An organic radical with 4 nuclei, in a field

An electron spin 1/2 has H = 200 Sᶻ + Σ A S·I (model values, MHz) with 2 × ²H (I = 1, A = 12), 1 × ¹³C (I = 1/2, A = 10) and 1 × ¹H (I = 1/2, A = −60). Bound the lowest energy E at M = Sᶻ + Σ Iᶻ = 1/2 and 3/2.

Bounds are rounded outwards (lower ones down, upper ones up), and the pieces' minima and the coefficients in Hψ/ψ are rounded down. Gains and percentages come from the printed bounds.

A star of bonds has no sign problem, so by Perron–Frobenius each group's total spin K is maximal in the lowest state, K = (2, 1/2, 1/2). Give each a piece A S·K + βSᶻ − μm, with m = Sᶻ + Kᶻ. These sum to H − μM if Σβ = 200 + 2μ, and then E ≥ μM + the sum of their minima. Their lower Breit–Rabi levels are −A/4 − μm − ½√(A²(K+½)² + 2Aβm + β²), or AK/2 ± β/2 − μm in the stretched states m = ±(K+½). With μ = 0, β = (136, 64, 0) gives E ≥ −80.930 − 34.889 − 15.000 = −130.819 at every M.

Barta's bound is E ≥ min Hψ/ψ for any ψ > 0, with the off-diagonal elements made negative. View a group as 2K qubits with n up, and take ψ = Π zⁿ. To the diagonal energy, flip-flops add −Σ|A|z(2K − n)/2 with the electron up, and −Σ|A|n/(2z) with it down.

M = 1/2. The basis state Sᶻ = −1/2, Kᶻ = (2, −1/2, −1/2) gives E ≤ −(200 + 12×2 − 10×1/2 + 60×1/2)/2 = −124.5. With μ = −5.5 the minima are:
  A = 12, β = 150, at m = 1/2: −3 + 2.75 − ½√(30² + 1800 + 150²) ≥ −79.623
  A = 10, β = 49, at m = 0: −2.5 − ½√(10² + 49²) ≥ −27.505
  A = −60, β = −10, at m = −1 (stretched): −15 + 5 − 5.5 ≥ −15.500
So E ≥ −79.623 − 27.505 − 15.500 − 2.75 = −125.378. With z = (11.56, 3.292, 1), Hψ/ψ is at least:
  electron up, Σn = 3: −223.4 + 75.36n₁ + 21.46n₂, least at (1, 1, 1): −126.58
  electron down, Σn = 4: −100.5 − 6.52n₁ − 6.519n₂, least at (4, 0, 0): −126.58
So E ≥ −126.58 by Barta. Diagonalizing 8 states certifies [−125.27245, −125.27244], with ⟨Kᶻ⟩ ≈ (1.85, −0.35, −0.50).

M = 3/2. The basis state Sᶻ = −1/2, Kᶻ = (2, 1/2, −1/2) gives E ≤ −(200 + 12×2 + 10×1/2 + 60×1/2)/2 = −129.5. With μ = 0 the minima are:
  A = 12, β = 136, at m = 3/2: −3 − ½√(30² + 4896 + 136²) ≥ −80.930
  A = 10, β = 64, at m = 0: −2.5 − ½√(10² + 64²) ≥ −34.889
  A = −60, β = 0, at m = −1 (stretched): −15 + 0 ≥ −15.000
So E ≥ −80.930 − 34.889 − 15.000 = −130.819. With z = (18, 22, 1), Hψ/ψ is at least:
  electron up, Σn = 4: −471.5 + 114n₁ + 115n₂, least at (3, 0, 1): −129.5
  electron down, Σn = 5: −100.5 − 6.334n₁ − 5.228n₂, least at (4, 1, 0): −131.064
So E ≥ −131.064 by Barta. Diagonalizing 7 states certifies [−130.23984, −130.23983], with ⟨Kᶻ⟩ ≈ (2.00, 0.50, −0.50).

Each bound's distance from the upper end of E's enclosure, relative to that end's gain below the basis state. The last two bounds optimize a log ψ that is quadratic in the n's:
M | gain | pieces | Barta | quadratic, lower | quadratic, upper
1/2 | 0.77244 | 14% | 169% | −125.27260 (0.021%) | −125.27240 (<0.01%)
3/2 | 0.73983 | 78% | 111% | −130.23984 (<0.01%) | −130.23983 (<0.01%)